CO¹³⁺ at a bond length of 0.3: bounding the electron's mean position along the axis from both sides by a moment bootstrap

An electron moves around two fixed nuclei on the z axis: A, of charge 8, at z = −0.15, and B, of charge 6, at z = 0.15. Its distances are a from A and b from B. E is the ground-state energy. In atomic units, without the constant Coulomb energy between A and B,
  H = −∇²/2 + V, with V = −8/a − 6/b.
Take it as known from a trial state that E ≤ −54.2725. The trial state's other means are not bounds, however. The task is to bound the electron's mean position along the axis in the exact state, without a basis set.

Use the prolate spheroidal coordinates λ = 10(a + b)/3 and μ = 10(a − b)/3, and let p = λ² − μ², so that λ ≥ 1, −1 ≤ μ ≤ 1 and V = 40μ/(3p) − 280λ/(3p). The lowest state is unique and has no nodes, so it is a function of λ and μ. With Δ = ∇²,
  |∇λ|² = 400(λ² − 1)/(9p), |∇μ|² = 400(1 − μ²)/(9p), ∇λ·∇μ = 0, Δλ = 800λ/(9p), Δμ = −800μ/(9p).
The quantity to bound is the mean of O = 3λμ/20. In the trial state, which comes from a large variational calculation, this mean is about −0.067 (computed).

Let ψ be the lowest state, ⟨X⟩ the mean of X with weight |ψ|², and g = ∇ ln ψ. For any function f, ⟨f(H − E)⟩ = 0, which after integrating by parts reads
  ⟨f|g|²/2 + f(V − E) − Δf/4⟩ = 0.
For any vector field Y, integrating by parts gives
  ⟨Y·g + div Y/2⟩ = 0,
where div(h∇v) = ∇h·∇v + hΔv. Here Y and ∇f must stay bounded near the charges, have no jumps, and grow at most like a power, so that no boundary term is left. The bootstrap keeps a few of these identities, forgets that they come from a wave function, and allows any probability distribution of the configuration and of g that satisfies them. The bound is the most extreme mean of any allowed distribution. An identity that this distribution already satisfies can't improve it alone. One that it violates may not either, if other distributions tie with it. To prove a bound, add the identities with multipliers, so that f and Y become sums. Completing the square in g gives
  ⟨f(V − E) − Δf/4 + div Y/2 − |Y|²/(2f)⟩ ≤ 0, provided that f ≥ 0.
As f ≥ 0, this stays true with E raised to −54.2725. Call the function in these brackets U. Then if O + U ≥ C everywhere, ⟨O⟩ ≥ C, and if O − U ≤ C everywhere, ⟨O⟩ ≤ C. “Proved” means that this was verified rigorously for all configurations by Bernstein subdivision. Proved bounds are rounded outwards. Limits are for ε → 0⁺, and a vanishing probability can still add to a mean that is large there. The distributions are rounded, so they meet even the kept identities only to within about 3% of their terms.

Each round scans a list of 26 simple identities for single additions, taking each f with its matching Y. It also looks for groups, by adding all the identities up to some degree and, if they gain, dropping the least useful in turn. It sets aside additions that gain too little, are numerically doubtful, or would bring more than 6 new identities or 14 in all. Of the rest it keeps the one with the largest estimate of ln(old gap/new gap)/(n + 1), even if another has a better bound. Here n is the number of identities added, and the gap is to the trial state's mean of O. Any other additions shown are picked afterwards, and only if their bounds are worse and don't nearly tie. The tests on the distributions also come afterwards, and play no part in the choice.

First the lower bound. Start with (1) and (2):
  (1) f = 1: ⟨|g|²⟩/2 + 40⟨μ/p⟩/3 − 280⟨λ/p⟩/3 − E = 0.
  (2) Y = ∇λ: ⟨∇λ·g⟩ + 400⟨λ/p⟩/9 = 0.
No bound is found with these alone, so the search first adds (3) and (4):
  (3) Y = μ∇μ: ⟨μ∇μ·g⟩ + 200⟨1/p⟩/9 − 200⟨μ²/p⟩/3 = 0.
  (4) f = λ: ⟨λ|g|²⟩/2 − 200⟨λ/p⟩/9 − 280⟨λ²/p⟩/3 + 40⟨λμ/p⟩/3 − E⟨λ⟩ = 0.
With f = 0.002 + 0.0028λ and Y = 0.008∇λ − 0.009μ∇μ, ⟨O⟩ ≥ −0.262 is proved.
The allowed distribution with the smallest ⟨O⟩ is about this one (computed), which no wave function has:
  probability 0.53 at λ = 1.26, μ = −0.71 (0.083 from A), with g = −1.45∇λ − 1.16∇μ
  probability 0.47 at λ = 2.4, μ = −1 (on the axis, 0.21 from A), with g = −0.917∇λ − 1.03∇μ
  probability 0.12ε at λ = 1/ε + 1, μ = −1 (far away, on the axis, on the side of A), with g = 0

Round 1. Some of the candidate identities, tested on this distribution with E = −54.2725:
  (5) f = μ: ⟨μ|g|²⟩/2 + 200⟨μ/p⟩/9 − 280⟨λμ/p⟩/3 + 40⟨μ²/p⟩/3 − E⟨μ⟩ = 0.
    Here the left side is −23.5 − 9.9 + 63.0 + 4.6 − 45.9 ≈ −11.7.
  (6) Y = μ∇λ: ⟨μ∇λ·g⟩ + 400⟨λμ/p⟩/9 = 0.
    Here the left side is 32.3 − 30.0 ≈ 2.3.
  (7) Y = λ∇λ: ⟨λ∇λ·g⟩ + 200⟨λ²/p⟩/3 − 200⟨1/p⟩/9 = 0.
    Here the left side is −69.3 + 89.7 − 13.1 ≈ 7.3.
  (8) Y = λ∇μ: ⟨λ∇μ·g⟩ − 400⟨λμ/p⟩/9 = 0.
    Here the left side is −15.8 + 30.0 ≈ 14.2.
Adding identities to those kept so far would give (computed):
  (5), (6), (7) and (8): ⟨O⟩ ≥ −0.120
  (8): ⟨O⟩ ≥ −0.220
  (7): ⟨O⟩ ≥ −0.254
Keep (5), (6), (7) and (8). Leaving one of them out would give, for example (computed):
  (5), (6) and (8) alone: ⟨O⟩ ≥ −0.145
  (5), (6) and (7) alone: ⟨O⟩ ≥ −0.205
With f = 0.006 + 0.0061λ − 0.0094μ and Y = (0.0134 + 0.007λ − 0.01μ)∇λ + (0.007λ − 0.0139μ)∇μ, ⟨O⟩ ≥ −0.122 is proved.

Round 2. Some of the candidate identities:
  (9) f = λμ: ⟨λμ|g|²⟩/2 + 40⟨λμ²/p⟩/3 − 280⟨λ²μ/p⟩/3 − E⟨λμ⟩ = 0.
  (10) Y = λμ∇λ: ⟨λμ∇λ·g⟩ + 200⟨λ²μ/p⟩/3 − 200⟨μ/p⟩/9 = 0.
  (11) Y = μ²∇μ: ⟨μ²∇μ·g⟩ + 400⟨μ/p⟩/9 − 800⟨μ³/p⟩/9 = 0.
  (12) Y = ∇μ: ⟨∇μ·g⟩ − 400⟨μ/p⟩/9 = 0.
Adding identities to those kept so far would give (computed):
  (9) and (10): ⟨O⟩ ≥ −0.096
  (11): ⟨O⟩ ≥ −0.115
  (12): ⟨O⟩ ≥ −0.115
Keep (9) and (10). Leaving one of them out would give, for example (computed):
  (10) alone: ⟨O⟩ ≥ −0.111
  (9) alone: ⟨O⟩ ≥ −0.105
With f = 0.0106 + 0.00423λ − 0.0059μ − 0.0037λμ and Y = (0.01736 + 0.006λ − 0.008μ − 0.004λμ)∇λ + (0.0083λ − 0.0152μ)∇μ, ⟨O⟩ ≥ −0.097 is proved.
The allowed distribution with the smallest ⟨O⟩ is about this one (computed), which no wave function has:
  probability 0.576 at λ = 1.33, μ = −0.64 (0.10 from A), with g = −1.46∇λ − 0.897∇μ
  probability 0.24 at λ = 1.25, μ = 0.58 (0.10 from B), with g = −1.77∇λ − 0.16∇μ
  probability 0.15 at λ = 1.74, μ = −1 (on the axis, 0.11 from A), with g = −1.41∇λ − 0.978∇μ
  probability 0.034 at λ = 2, μ = 1 (on the axis, 0.15 from B), with g = −2.32∇λ − 0.24∇μ
  probability 0.15ε at λ = 1/ε + 1, μ = −1 (far away, on the axis, on the side of A), with g = −1.26∇λ − 1.05∇μ
  probability 0.014ε at λ = 1/ε + 1, μ = 1 (far away, on the axis, on the side of B), with g = −3.8∇λ − 15.7∇μ

Round 3. Some of the candidate identities, tested on this distribution with E = −54.2725:
  (13) f = λ²: ⟨λ²|g|²⟩/2 + 200⟨1/p⟩/9 − 200⟨λ²/p⟩/3 − 280⟨λ³/p⟩/3 + 40⟨λ²μ/p⟩/3 − E⟨λ²⟩ = 0.
    Here the left side tends to +∞.
  (14) Y = λ²∇λ: ⟨λ²∇λ·g⟩ + 800⟨λ³/p⟩/9 − 400⟨λ/p⟩/9 = 0.
    Here the left side tends to −∞.
  (15) Y = λ²∇μ: ⟨λ²∇μ·g⟩ − 400⟨λ²μ/p⟩/9 = 0.
    Here the left side is −19.1 + 21.4 ≈ 2.3.
  (12) as above.
    Here the left side is −10.9 + 9.8 ≈ −1.1.
Adding identities to those kept so far would give (computed):
  (13) and (14): ⟨O⟩ ≥ −0.0859
  (15): ⟨O⟩ ≥ −0.0911
  (12): ⟨O⟩ ≥ −0.0903
Keep (13) and (14). With f = 0.01815 + 0.00184λ − 0.0061μ + 0.0002λ² − 0.0048λμ and Y = (0.0249 + 0.005λ − 0.009μ − 0.0002λ² − 0.0055λμ)∇λ + (0.0095λ − 0.0193μ)∇μ, ⟨O⟩ ≥ −0.0867 is proved.
The allowed distribution with the smallest ⟨O⟩ is about this one (computed), which no wave function has:
  probability 0.436 at λ = 1.61, μ = −0.55 (0.16 from A), with g = −1.45∇λ − 0.886∇μ
  probability 0.26 at λ = 1.26, μ = 0.59 (0.10 from B), with g = −1.58∇λ − 0.043∇μ
  probability 0.15 at λ = 1.07, μ = −0.78 (0.044 from A), with g = −1.43∇λ − 0.866∇μ
  probability 0.13 at λ = 2.45, μ = −1 (on the axis, 0.22 from A), with g = −1.4∇λ − 1.02∇μ
  probability 0.024 at λ = 2.9, μ = 1 (on the axis, 0.29 from B), with g = −2.48∇λ − 1.6∇μ

Round 4. Some of the candidate identities, tested on this distribution with E = −54.2725:
  (12) as above.
    Here the left side is −9.71 + 9.86 ≈ 0.15.
  (16) Y = μ³∇μ: ⟨μ³∇μ·g⟩ + 200⟨μ²/p⟩/3 − 1000⟨μ⁴/p⟩/9 = 0.
    Here the left side is 2.8 + 22.0 − 19.5 ≈ 5.3.
  (17) Y = λμ∇μ: ⟨λμ∇μ·g⟩ + 200⟨λ/p⟩/9 − 200⟨λμ²/p⟩/3 = 0.
    Here the left side is 8.0 + 21.0 − 29.3 ≈ −0.3.
Adding identities to those kept so far would give (computed):
  (12): no gain (meaning under about 1% of what is left to gain)
  (16): ⟨O⟩ ≥ −0.0824
  (17): no gain
Keep (16). With f = 0.024127 + 0.00345λ − 0.00725μ + 0.00013λ² − 0.0052λμ and Y = (0.03338 + 0.0076λ − 0.011μ − 0.0002λ² − 0.006λμ)∇λ + (0.0117λ − 0.02643μ + 0.0013μ³)∇μ, ⟨O⟩ ≥ −0.0829 is proved.

Now the upper bound. Start with (1) and (2).
No bound is found with these alone, so the search first adds (3) and (4).
With f = 0.0148 + 0.003λ and Y = 0.027∇λ − 0.02μ∇μ, ⟨O⟩ ≤ 0.135 is proved.
The allowed distribution with the largest ⟨O⟩ is about this one (computed), which no wave function has:
  probability 0.78 at λ = 1.79, μ = 0.72 (0.16 from B), with g = −1.34∇λ + 0.714∇μ
  probability 0.22 at λ = 1.04, μ = −0.71 (0.050 from A), with g = −1.51∇λ − 0.792∇μ
  probability 0.039ε at λ = 1/ε + 1, μ = 1 (far away, on the axis, on the side of B), with g = 0

Round 1. Some of the candidate identities, tested on this distribution with E = −54.2725:
  (5) as above.
    Here the left side is 16.5 − 1.4 − 8.7 + 4.6 + 22.0 ≈ 33.0.
  (7) as above.
    Here the left side is −70.4 + 89.5 − 14.9 ≈ 4.2.
  (8) as above.
    Here the left side is 1.03 − 4.13 ≈ −3.10.
  (12) as above.
    Here the left side is −2.21 + 2.73 ≈ 0.52.
Adding identities to those kept so far would give (computed):
  (5) and (7): ⟨O⟩ ≤ 0.035
  (8): no gain
  (12): no gain
Keep (5) and (7). Leaving one of them out would give, for example (computed):
  (5) alone: ⟨O⟩ ≤ 0.064
  (7) alone: ⟨O⟩ ≤ 0.127
With f = 0.0075 + 0.0061λ + 0.0034μ and Y = (0.015 + 0.007λ)∇λ − 0.014μ∇μ, ⟨O⟩ ≤ 0.038 is proved.
The allowed distribution with the largest ⟨O⟩ is about this one (computed), which no wave function has:
  probability 0.533 at λ = 1.33, μ = −0.71 (0.093 from A), with g = −1.84∇λ − 0.753∇μ
  probability 0.39 at λ = 1.33, μ = 0.65 (0.10 from B), with g = −1.36∇λ + 0.511∇μ
  probability 0.077 at λ = 2.2, μ = 1 (on the axis, 0.18 from B), with g = −1.25∇λ + 0.576∇μ
  probability 0.23ε at λ = 1/ε + 1, μ = 1 (far away, on the axis, on the side of B), with g = −1.15∇λ

Round 2. Some of the candidate identities, tested on this distribution with E = −54.2725:
  (12) as above.
    Here the left side is −3.19 + 4.04 ≈ 0.85.
  (18) f = μ²: ⟨μ²|g|²⟩/2 − 200⟨1/p⟩/9 + 200⟨μ²/p⟩/3 − 280⟨λμ²/p⟩/3 + 40⟨μ³/p⟩/3 − E⟨μ²⟩ = 0.
    Here the left side is 20.6 − 16.2 + 23.7 − 45.7 − 0.7 + 27.7 ≈ 9.4.
  (19) Y = μ²∇λ: ⟨μ²∇λ·g⟩ + 400⟨λμ²/p⟩/9 = 0.
    Here the left side is −23.3 + 21.8 ≈ −1.5.
  (20) f = λ³: ⟨λ³|g|²⟩/2 + 200⟨λ/p⟩/3 − 400⟨λ³/p⟩/3 − 280⟨λ⁴/p⟩/3 + 40⟨λ³μ/p⟩/3 − E⟨λ³⟩ = 0.
    Here the left side tends to +∞.
  (21) Y = λ³∇λ: ⟨λ³∇λ·g⟩ + 1000⟨λ⁴/p⟩/9 − 200⟨λ²/p⟩/3 = 0.
    Here the left side tends to −∞.
  (6) as above.
    Here the left side is 5.79 − 4.60 ≈ 1.19.
  (8) as above.
    Here the left side is −4.25 + 4.60 ≈ 0.35.
Adding identities to those kept so far would give (computed):
  (12): no gain
  (18) and (19): ⟨O⟩ ≤ 0.017
  (20) and (21): ⟨O⟩ ≤ −0.001
  (6): no gain
  (8): no gain
Keep (20) and (21). Leaving one of them out would give, for example (computed):
  (20) alone: ⟨O⟩ ≤ 0.014
With f = 0.0261 − 0.0068λ + 0.0048μ + 0.0007λ³ and Y = (0.0296 − 0.006λ + 0.001λ³)∇λ − 0.0156μ∇μ, ⟨O⟩ ≤ 0.002 is proved.
The allowed distribution with the largest ⟨O⟩ is about this one (computed), which no wave function has:
  probability 0.506 at λ = 1.25, μ = −0.62 (0.095 from A), with g = −1.5∇λ − 0.605∇μ
  probability 0.23 at λ = 1.56, μ = 0.66 (0.14 from B), with g = −1.13∇λ + 0.483∇μ
  probability 0.13 at λ = 2.77, μ = 1 (on the axis, 0.27 from B), with g = −1.27∇λ + 0.579∇μ
  probability 0.11 at λ = 2.2, μ = −0.93 (0.19 from A), with g = −1.91∇λ − 1.03∇μ
  probability 0.024 at λ = 1, μ = 0.84 (between A and B, 0.024 from B), with g = −1.02∇λ + 0.545∇μ

Round 3. Some of the candidate identities, tested on this distribution with E = −54.2725:
  (12) as above.
    Here the left side is −5.30 + 5.69 ≈ 0.39.
  (6) as above.
    Here the left side is 5.57 − 6.60 ≈ −1.03.
  (18) as above.
    Here the left side is 20.0 − 15.0 + 21.1 − 41.9 − 0.3 + 29.1 ≈ 13.0.
  (11) as above.
    Here the left side is −1.86 − 5.69 + 2.11 ≈ −5.44.
  (9) as above.
    Here the left side is −10.6 + 6.0 + 12.9 − 0.008 ≈ 8.3.
  (10) as above.
    Here the left side is 2.08 − 9.19 + 2.85 ≈ −4.26.
  (8) as above.
    Here the left side is −6.51 + 6.60 ≈ 0.09.
Adding identities to those kept so far would give (computed):
  (6), (9), (10), (11), (12) and (18): ⟨O⟩ ≤ −0.047
  (12): no gain
  (8): no gain
  (6): no gain
Keep (6), (9), (10), (11), (12) and (18). Leaving one of them out would give, for example (computed):
  (6), (10), (11), (12) and (18) alone: ⟨O⟩ ≤ −0.042
  (6), (9), (11), (12) and (18) alone: ⟨O⟩ ≤ −0.043
With f = 0.01981 + 0.00362λ + 0.0087μ + 0.0049λμ + 0.001μ² + 0.00002λ³ and Y = (0.027 + 0.007λ + 0.0104μ + 0.006λμ − 0.00003λ³)∇λ + (0.008 − 0.0157μ − 0.01μ²)∇μ, ⟨O⟩ ≤ −0.046 is proved.

Together, −0.0829 ≤ ⟨O⟩ ≤ −0.046.